The saturation field of the spin-1 Heisenberg chain with single-ion anisotropy and biquadratic exchange

Each site n ∈ ℤ has a spin Sₙ of length 1 (ħ = 1), and

H = H₀ − h Sᶻ_total, with H₀ = Σₙ [Sₙ·Sₙ₊₁ + 0.5 (Sᶻₙ)² − 0.5 (Sₙ·Sₙ₊₁)²].

Bracket h_sat, the least h at which the polarized state is a ground state.

Bounds and percentage ranges are rounded outwards (lower ends down, upper ends up). Excesses come from the printed numbers.

The polarized state has ⟨H₀⟩ = 1 + 0.5 × 1 − 0.5 × 1 = 1 per site. A magnon (one spin lowered by a step) of momentum k costs h + T(k), with T(k) = −2.5 + 2 cos k.

With u = cos k, h + T = h + 2u − 2.5. This is h − 0.5 at k = 0 and h − 4.5 at k = π. Over all k, the largest root in h occurs at k = π. Below it a magnon lowers the energy, so h_sat ≥ h₁ = 4.5, where h + T = 2(u + 1).

N magnons that change H₀ by E prove h_sat ≥ −E/N. A site named twice is lowered twice. On Bloch sums of the magnon pairs S₁S₁, S₁S₂, S₁S₃ and S₁S₄ with momentum 0, H₀ changes by [[−6, 3, 0, 0], [3, −4.5, 2, 0], [0, 2, −5, 2], [0, 0, 2, −5]], with lowest level at most −8.9357, so h_sat ≥ 4.4678, not yet above h₁. Each row below limits the span from the first magnon to the last, in sites, which cramps the larger N.

N | greatest span | states | momentum | mean span | h_sat ≥ | above h₁?
2 | 48 | 49 | 0 | 2.4 | 4.5375 | yes
3 | 24 | 324 | π | 9.8 | 4.5270 | yes
4 | 12 | 430 | 0 | 7.7 | 4.4995 | no
5 | 8 | 378 | π | 6.4 | 4.3180 | no
6 | 6 | 216 | 0 | 5.4 | 3.8694 | no

The two magnons favour S₁S₂ (25%), S₁S₁ (23%) and S₁S₃ (17%), with the rest spread over other configurations.

From above, H is the sum of the translates of

K = S₁·S₂ + (1/4) [(Sᶻ₁)² + (Sᶻ₂)²] − (1/2) (S₁·S₂)² − h[(1/2) (Sᶻ₁ + Sᶻ₂)],

whose polarized state lies below all its states with 1, 2, 3 and 4 magnons beyond h ≈ 4.500, 4.6794, 1.500 and 0.000, so h_sat ≤ 4.680. Longer runs of sites, and added terms that cancel between translates, give these upper bounds:

cluster | equal shares | best terms added | excess over 4.5375 | time
S₁S₂ | 4.680 | 4.680 | 3.1% | 0.04 s
S₁S₂S₃ | 5.268 | 4.631 | 2.1% | 0.08 s
S₁…S₄ | 5.269 | 4.604 | 1.5% | 0.1 s
S₁…S₅ | 5.200 | 4.588 | 1.1% | 0.3 s

So 4.5375 ≤ h_sat ≤ 4.588, which exceeds h₁ by 0.83 to 1.96%. The lower bound comes from the row with N = 2 and greatest span 48, and the upper from the row S₁…S₅, by separate certificates that are not printed.

With coupling g on (Sₙ·Sₙ₊₁)², and 2, 3 and 4 magnons kept within spans of only 32, 16 and 10 sites, which can understate or hide their binding:

g | h₁ | reached at | from 2 to 4 magnons | best upper bound on S₁…S₅
−0.25 | 4.5 | k = π | not needed | 4.5001
−0.75 | 4.5 | k = π | 4.9694 (N = 2) | 5.0301
−1 | 4.5 | k = π | 5.5166 (N = 2) | 5.5564
−1.5 | 4.5 | k = π | 6.6937 (N = 2) | 6.7121
−2 | 4.5 | k = π | 7.9081 (N = 2) | 7.9183